The critical coupling of a well with an algebraic tail in four dimensions

(a) A particle in four dimensions has H = p² − λv, with ħ = 1, v = y²(1 − y) and y = 1/(1 + r²). Enclose the coupling λ₁ above which it has a negative level with angular momentum ℓ = 2.
(b) As in (a), with ℓ = 3.

Bounds are rounded outwards (lower ones down, upper ones up). Gaps and percentages come from the rounded numbers as printed.

(a) Writing ψ = r²Yf(r), with Y a spherical harmonic, makes f a radial function in 8 dimensions, with ∇²f = f″ + 7f′/r and weight r⁷. Below, f, g, h and both sides of the rule for −∇² carry an unwritten factor y³, which gives the zero-energy decay. Let G invert f ↦ −∇²f; here −∇² takes yⁿ to (4n + 12)[(n + 4)yⁿ⁺² − nyⁿ⁺¹]. Then 1/λ₁ is the top eigenvalue of the positive Birman–Schwinger operator K = Gv. The trace of K is ∫rv dr/6 = 1/24, so λ₁ ≥ 24.

For f > 0 and g = Kf, −∇²g = vf, so Barta's inequality and the Rayleigh quotient of g give inf f/g ≤ λ₁ ≤ ∫vfg/∫vg². Integrals use ∫yⁿ⁺¹/∫yⁿ = (n + 2)/(n + 6) with that factor squared and the weight, in units of ∫y².

With f = 1, vf = y² − y³ and g = (1/240)h, where h = 4 − 3y.
  (4 − 3y)(f/g − 60) = 180y ≥ 0
  ∫vfh = 4 − 7/2 + 5/6 = 4/3
  ∫vh² = 16 − 20 + 55/6 − 3/2 = 11/3
So λ₁ ≥ 60 and λ₁ ≤ 240·(4/3)/(11/3) = 960/11 < 87.28.

With f = 4 − 3y, vf = 4y² − 7y³ + 3y⁴ and g = (1/120)h, where h = 7 − 9y + 3y².
  (7 − 9y + 3y²)(f/g − 205/3) = 5/3 + 255y − 205y² = y(255 − 205y) + 5/3 ≥ 0
  ∫vfh = 28 − 85/2 + 80/3 − 8 + 21/22 = 169/33
  ∫vh² = 49 − 175/2 + 415/6 − 59/2 + 147/22 − 7/11 = 238/33
So λ₁ ≥ 205/3 > 68.33 and λ₁ ≤ 120·(169/33)/(238/33) = 10140/119 < 85.22.

With f = 7 − 9y + 3y², vf = 7y² − 16y³ + 12y⁴ − 3y⁵ and g = (1/1680)h, where h = 158 − 261y + 150y² − 30y³.
  (158 − 261y + 150y² − 30y³)(f/g − 223/3) = 46/3 + 4281y − 6110y² + 2230y³ = y(1 − y)(3880 − 2230y) + 401y + 46/3 ≥ 0
  ∫vfh = 1106 − 4355/2 + 5935/3 − 1036 + 7147/22 − 630/11 + 630/143 = 61274/429
  ∫vh² = 24964 − 53720 + 329995/6 − 67767/2 + 146930/11 − 36680/11 + 6300/13 − 4500/143 = 1216447/429
So λ₁ ≥ 223/3 > 74.33 and λ₁ ≤ 1680·(61274/429)/(1216447/429) < 84.63.

So 74.33 ≤ λ₁ ≤ 84.63, a gap of 12% of λ₁ itself. Numerically (uncertified) λ₁ ≈ 84.366. On the same scale the lower bounds 24.00, 60.00, 68.33 and 74.33 miss it by 72%, 29%, 19% and 12%, and the upper bounds 87.28, 85.22 and 84.63 by 3.5%, 1.0% and 0.31%.

(b) Writing ψ = r³Yf(r), with Y a spherical harmonic, makes f a radial function in 10 dimensions, with ∇²f = f″ + 9f′/r and weight r⁹. Below, f, g, h and both sides of the rule for −∇² carry an unwritten factor y⁴, which gives the zero-energy decay. Let G invert f ↦ −∇²f; here −∇² takes yⁿ to (4n + 16)[(n + 5)yⁿ⁺² − nyⁿ⁺¹]. The trace of K is ∫rv dr/8 = 1/32, so λ₁ ≥ 32.

Integrals use ∫yⁿ⁺¹/∫yⁿ = (n + 3)/(n + 8) with that factor squared and the weight, in units of ∫y².

With f = 1, vf = y² − y³ and g = (1/480)h, where h = 5 − 4y.
  (5 − 4y)(f/g − 96) = 384y ≥ 0
  ∫vfh = 5 − 9/2 + 12/11 = 35/22
  ∫vh² = 25 − 65/2 + 168/11 − 28/11 = 115/22
So λ₁ ≥ 96 and λ₁ ≤ 480·(35/22)/(115/22) = 3360/23 < 146.1.

With f = 5 − 4y, vf = 5y² − 9y³ + 4y⁴ and g = (1/672)h, where h = 31 − 44y + 16y².
  (31 − 44y + 16y²)(f/g − 867/8) = 3/8 + 4161y/2 − 1734y² = y(4161/2 − 1734y) + 3/8 ≥ 0
  ∫vfh = 155 − 499/2 + 1800/11 − 560/11 + 896/143 = 7005/286
  ∫vh² = 961 − 3689/2 + 16968/11 − 7588/11 + 1792/11 − 2304/143 = 33183/286
So λ₁ ≥ 867/8 > 108.3 and λ₁ ≤ 672·(7005/286)/(33183/286) = 523040/3687 < 141.9.

So 108.3 ≤ λ₁ ≤ 141.9, a gap of 24% of λ₁ itself. Numerically (uncertified) λ₁ ≈ 139.43. On the same scale the lower bounds 32.0, 96.0 and 108.3 miss it by 77%, 31% and 22%, and the upper bounds 146.1 and 141.9 by 4.8% and 1.8%.